Exactly solvable pieces for the SU(3) Heisenberg model on the square-hexagon-dodecagon lattice with centred dodecagons, J = (1, 1, 1, 1)

SU(3) spins, each with three colours, sit on the infinite square-hexagon-dodecagon lattice with centred dodecagons. Its 2D cell has 13 sites (A, B1 to B12), and B9(1,−1) is B9 shifted by (1,−1) cells. Each cell's 30 bonds form four symmetry classes:
class 1, J₁ = 1: B1–B3, B2–B9(1,−1), B4–B5, B6–B8(1,−1), B7–B12(0,−1), B10–B11(0,−1) (making dimers)
class 2, J₂ = 1: B1–B5, B2–B6, B3–B4, B7–B10, B8–B9, B11–B12 (making dimers)
class 3, J₃ = 1: B1–B2, B3–B7(1,0), B4–B8(1,0), B5–B11, B6–B10, B9–B12 (making dimers)
class 4, J₄ = 1: A–B1, A–B2, A–B3(−1,0), A–B4(−1,0), A–B5, A–B6, A–B7, A–B8, A–B9, A–B10, A–B11, A–B12 (spokes, making twelve-arm stars)
H = Σ J Pᵢⱼ counts each bond once, and Pᵢⱼ swaps two sites' colours. Bound the ground-state energy per site, e.

Decimal bounds are rounded outwards (lower ones down, upper ones up). Gaps and percentages come from the printed numbers.

Let pₖ be the mean of ⟨P⟩ over class k. The classes have 6/13, 6/13, 6/13 and 12/13 bonds per site, so e = (6/13)p₁ + (6/13)p₂ + (6/13)p₃ + (12/13)p₄. An operator inequality on a small piece, averaged over its symmetry copies, constrains p₁, p₂, p₃ and p₄ in any state. Minimizing e under such constraints gives a lower bound. A piece's sites are numbered as listed. The sum C of all swaps within a set equals Σ (column − row) over the boxes of its Young diagram, which has at most three rows, and subsets' diagrams combine by the Littlewood–Richardson rule. Diagrams are given by row lengths, in the order of the C terms.

Single bonds allow −1 ≤ p₁, p₂, p₃, p₄ ≤ 1, so e ≥ −30/13, with the optimum p = (−1, −1, −1, −1).

Stars.
(a) On the four-arm star {B1, A, B2, B3, B5}, P₁₂+P₁₃+P₁₄+P₁₅ = C(1…5) − C(2…5) has minimum −2, at [2,2,1] [2,2] (C = −2, 0) and [3,1,1] [3,1] (C = 0, 2), and next −1, at [4,1] [4] (C = 5, 6). Its bonds 1–4 (class 1), 1–5 (class 2), 1–3 (class 3) and 1–2 (class 4) give p₁ + p₂ + p₃ + p₄ ≥ −2, which the last optimum's −4 violates.
(b) On the twelve-arm star {A, B1, B2, B5, B6, B7, B8, B9, B10, B11, B12, B3(−1,0), B4(−1,0)}, P₁₂+P₁₃+P₁₄+P₁₅+P₁₆+P₁₇+P₁₈+P₁₉+P₁,₁₀+P₁,₁₁+P₁,₁₂+P₁,₁₃ = C(1…13) − C(2…13) has minimum −2, at [6,6,1] [6,6] (C = 22, 24), [7,5,1] [7,5] (C = 24, 26), [8,4,1] [8,4] (C = 28, 30) and others, and next −1. Its twelve bonds of class 4 give 12p₄ ≥ −2, which the last optimum's −12 violates.
By (a) and (b), e = (6/13)(p₁ + p₂ + p₃ + p₄) + (1/26)(12p₄) ≥ −12/13 − 1/13 = −1, now at p = (−5/6, −1, 0, −1/6).

Simplices gain nothing, as p = (−5/6, −1, 0, −1/6) still satisfies both inequalities kept for these pieces: p₂ + 2p₄ ≥ −3, from equal weights on the triangle {A, B1, B5}; and p₃ + 2p₄ ≥ −3, from equal weights on the triangle {A, B1, B2}.

Complete multipartite pieces.
(c) On the square {A, B1, B2, B5} (opposite corners first), P₁₃+P₁₄+P₂₃+P₂₄ = C(1…4) − C(3,4) − C(1,2) has minimum −2, at [2,1,1] [2] [1,1] (C = −2, 1, −1) and [2,2] [2] [2] (C = 0, 1, 1), up to swapping like groups of sites, and next 0, for example at [2,1,1] [1,1] [1,1] (C = −2, −1, −1). Its bonds 2–4 (class 2), 2–3 (class 3) and 1–3, 1–4 (class 4) give p₂ + p₃ + 2p₄ ≥ −2, which the last optimum's −4/3 satisfies.
They gain nothing, as p = (−1/6, −5/6, −5/6, −1/6) has the same energy and satisfies the earlier ones and both inequalities kept for these pieces. The other is 2p₁ + 2p₂ ≥ −2, from equal weights on the square {B1, B4, B3, B5} (opposite corners first).

Pieces with weighted inner bonds gain nothing, as p = (−1/3, −2/3, −5/6, −1/6) has the same energy and satisfies the earlier ones and all 31 inequalities kept for these pieces, which aren't listed here.

Trial states give upper bounds.
A group of n sites, antisymmetrized in n colours, has P = −1 inside. Between groups of n and m sites with s colours in common, ⟨P⟩ = s/(nm).
Colour {A, B1, B2} with 1,2,3, {B3, B4, B5} with 1,2,3, {B6, B8(1,−1), B9(1,−1)} with 1,2,3, {B7, B12(0,−1)} with 1,3 and {B10, B11(0,−1)} with 1,2, and repeat in every cell. Then p₁ = (4 × (−1) + 2 × 1/3)/6 = −5/9, p₂ = (2 × (−1) + 2 × 1/4 + 2 × 1/3)/6 = −5/36, p₃ = (−1 + 5 × 1/3)/6 = 1/9 and p₄ = (2 × (−1) + 10 × 1/3)/12 = 1/9, so e ≤ −1/6 < −0.1666.
Random colours have e = 10/13, and the trial state gains 73/78 on that.

Each row keeps the pieces above it, except in the last column. Gaps run from the exact fractions above to the −1/6 of the trial state, relative to that gain.
pieces added | inequalities kept for these pieces (the strongest for each left side) | e ≥ | gap | e ≥ from these and single bonds
single bonds | 8 | −2.3077 | 229% | −2.3077
stars | 12 | −1.0000 | 89% | −1.0000
simplices | 2 | −1.0000 | 89% | −2.3077
complete multipartite pieces | 2 | −1.0000 | 89% | −1.3847
pieces with weighted inner bonds | 31 | −1.0000 | 89% | −1.3847
The last column also rests on:
  2p₂ + 2p₃ + 4p₄ ≥ −4, from weights 2 (3–4, 3–5) and 1 (1–2, 1–3, 1–4, 1–5) on the 5-site piece {A, B7, B1, B2, B5}
  for complete multipartite pieces, e = (6/13)p₁ + (6/13)(p₂ + p₃ + 2p₄) ≥ −6/13 − 12/13 = −18/13
  for pieces with weighted inner bonds, e = (6/13)p₁ + (3/13)(2p₂ + 2p₃ + 4p₄) ≥ −6/13 − 12/13 = −18/13
Of the inequalities kept in all rows together, 40 aren't printed above, as no bound in the table needs them.

So −1.0000 ≤ e ≤ −0.1666. The trial state leaves slack 55/36 in (a) and 10/3 in (b). Multiplied by 6/13 and 1/26, that is 85% and 15% of the gap of 5/6. With e ≤ −1/6, single bonds and the lettered inequalities force p₄ ≥ −0.167.

With unweighted pieces alone, the bound depends on the number of colours as follows:
colours | inequalities that decide | e ≥
2 | p₁ + p₃ ≥ −1 (two-arm star); p₂ + 2p₄ ≥ 0 (triangle) | −6/13
3 | p₁ + p₂ + p₃ + p₄ ≥ −2 (four-arm star); 12p₄ ≥ −2 (twelve-arm star) | −1
4 | p₁ + p₂ + p₃ + p₄ ≥ −3 (four-arm star); 12p₄ ≥ −3 (twelve-arm star) | −3/2
5 | p₁ ≥ −1 (bond); p₂ ≥ −1 (bond); p₃ ≥ −1 (bond); 12p₄ ≥ −4 (twelve-arm star) | −22/13
6 | p₁ ≥ −1 (bond); p₂ ≥ −1 (bond); p₃ ≥ −1 (bond); 12p₄ ≥ −5 (twelve-arm star) | −23/13
8 | p₁ ≥ −1 (bond); p₂ ≥ −1 (bond); p₃ ≥ −1 (bond); 12p₄ ≥ −7 (twelve-arm star) | −25/13